Random springs in a harmonic square brush: the zero-point energy

Atoms of mass 1 (A) and 4 (B) on the infinite square brush (a square lattice of A sites, each with one B site hanging from it) have one displacement x each. An A site (1/2 of all) has 4 square bonds and 1 pendant bond, and a B site has 1 pendant bond. A bond costs ½K(x_i − x_j)², with K = 1 (square) and 1 (pendant). Independently, with probability 1/2, each square bond has its stiffness multiplied by 4.
Bound the quantum ground-state energy per atom, e, with ħ = 1.

Bounds and ranges, including those in percent, are rounded outwards (lower ends down, upper ends up). Gaps and other percentages come from the printed bounds.

Let ξ = 1 or 4 be the factor on a square bond's stiffness, so that ξ_k = ⟨ξᵏ⟩ = 5/2, 17/2, 65/2, 257/2. With D the force-constant matrix in mass-weighted coordinates, e = ½ tr √D per atom. This is 0.65677 to 0.65683 if every ξ = 1, and 1.11448 to 1.11460 if every ξ = 4. It is jointly concave in the ξ's and, as a trace norm, jointly convex in their square roots. By Jensen's inequality, the uniform crystal with ξ = 5/2 gives e ≤ 0.9204, and that with ξ = 9/4 = ⟨√ξ⟩² gives e ≥ 0.8829. Raising one ξ lowers D^(−1/2), and with it the slope of e in any other, so e is also concave in the probability. Two pure domains thus give e ≥ 1/2 × 0.65677 + 1/2 × 1.11448 ≥ 0.8856.

At most μ₀ = 1 mode per atom can have ω > 0. The moments μ_k = tr Dᵏ per atom are sums over closed walks on the springs. Staying on one has the weight K(1/m_i + 1/m_j), and stepping to another at the same atom ±K/m. Using one square bond j times brings a factor ξ_j:
μ₁ = 5/8 + 2ξ₁ = 45/8
μ₂ = 25/32 + 4ξ₁ + 4ξ₂ + 6ξ₁² = 2633/32
μ₃ = 125/128 + (15/2)ξ₁ + 12ξ₂ + 18ξ₁² + 8ξ₃ + 36ξ₁ξ₂ + 12ξ₁³ = 185181/128
μ₄ = 625/512 + (25/2)ξ₁ + 28ξ₂ + 42ξ₁² + 32ξ₃ + 144ξ₁ξ₂ + 48ξ₁³ + 16ξ₄ + 96ξ₁ξ₃ + 54ξ₂² + 156ξ₁²ξ₂ + 16ξ₁⁴ = 14363121/512

Now 2e sums ω over the modes, and μ_k sums ω²ᵏ. By Hölder's inequality, e ≤ ½√(μ₀μ₁) ≤ 1.1859 and e ≥ ½√(μ₁³/μ₂) ≥ 0.7353. Polynomials that are nonnegative for ω ≥ 0 and have no odd power beyond ω, summed over the modes, do better:
(ω − 1.5)²(ω − 4)²(ω² + 11ω + 36.25) = ω⁶ − 42.5ω⁴ + 841.5625ω² − 1996.5ω + 1305 ≥ 0, so 3993e ≤ 1305μ₀ + 841.5625μ₁ − 42.5μ₂ + μ₃, or e ≤ 0.9989.
ω(ω − 3)²(ω − 5)²(79ω³ + 1264ω² + 7201ω + 15360) = 79ω⁸ − 5597ω⁶ + 145549ω⁴ − 2066175ω² + 3456000ω ≥ 0, so 6912000e ≥ 2066175μ₁ − 145549μ₂ + 5597μ₃ − 79μ₄, or e ≥ 0.7996.

Such polynomials with n double roots need the moments up to μ_2n, and the best roots are Gauss nodes. The moments are exact, from an expansion in the fluctuations of ξ with the listed number of terms.
n | μ_2n/μ_(2n−1) | terms | e ≥ | e ≤ | gap/upper bound | seconds from n − 1 to n
2 | 19.4 | 138 | 0.805 | 0.991 | 19% | 0.003
3 | 21.6 | 1054 | 0.829 | 0.938 | 12% | 0.007
4 | 22.9 | 7457 | 0.844 | 0.918 | 8.1% | 0.03
5 | 23.8 | 50663 | 0.859 | 0.910 | 5.6% | 0.2
6 | 24.4 | 335884 | 0.873 | 0.907 | 3.7% | 2
7 | 24.9 | 2192248 | 0.8856 | 0.9058 | 2.2% | 14
In all, 0.8856 ≤ e ≤ 0.9058.

The random mixture lies at most 2.3% above two pure domains. At other probabilities, with n = 6 or the domains for the lower bound:
probability | μ₁ | μ₂ | e ≥ | e ≤ | excess over domains
0.1 | 3.225 | 26.12125 | 0.7025 (domains) | 0.7113 | at most 1.3%
0.25 | 4.125 | 45.15625 | 0.7711 (domains) | 0.7878 | at most 2.2%
0.75 | 7.125 | 126.15625 | 1.0000 (domains) | 1.0162 | at most 1.7%
0.9 | 8.025 | 155.72125 | 1.0687 (domains) | 1.0774 | at most 0.82%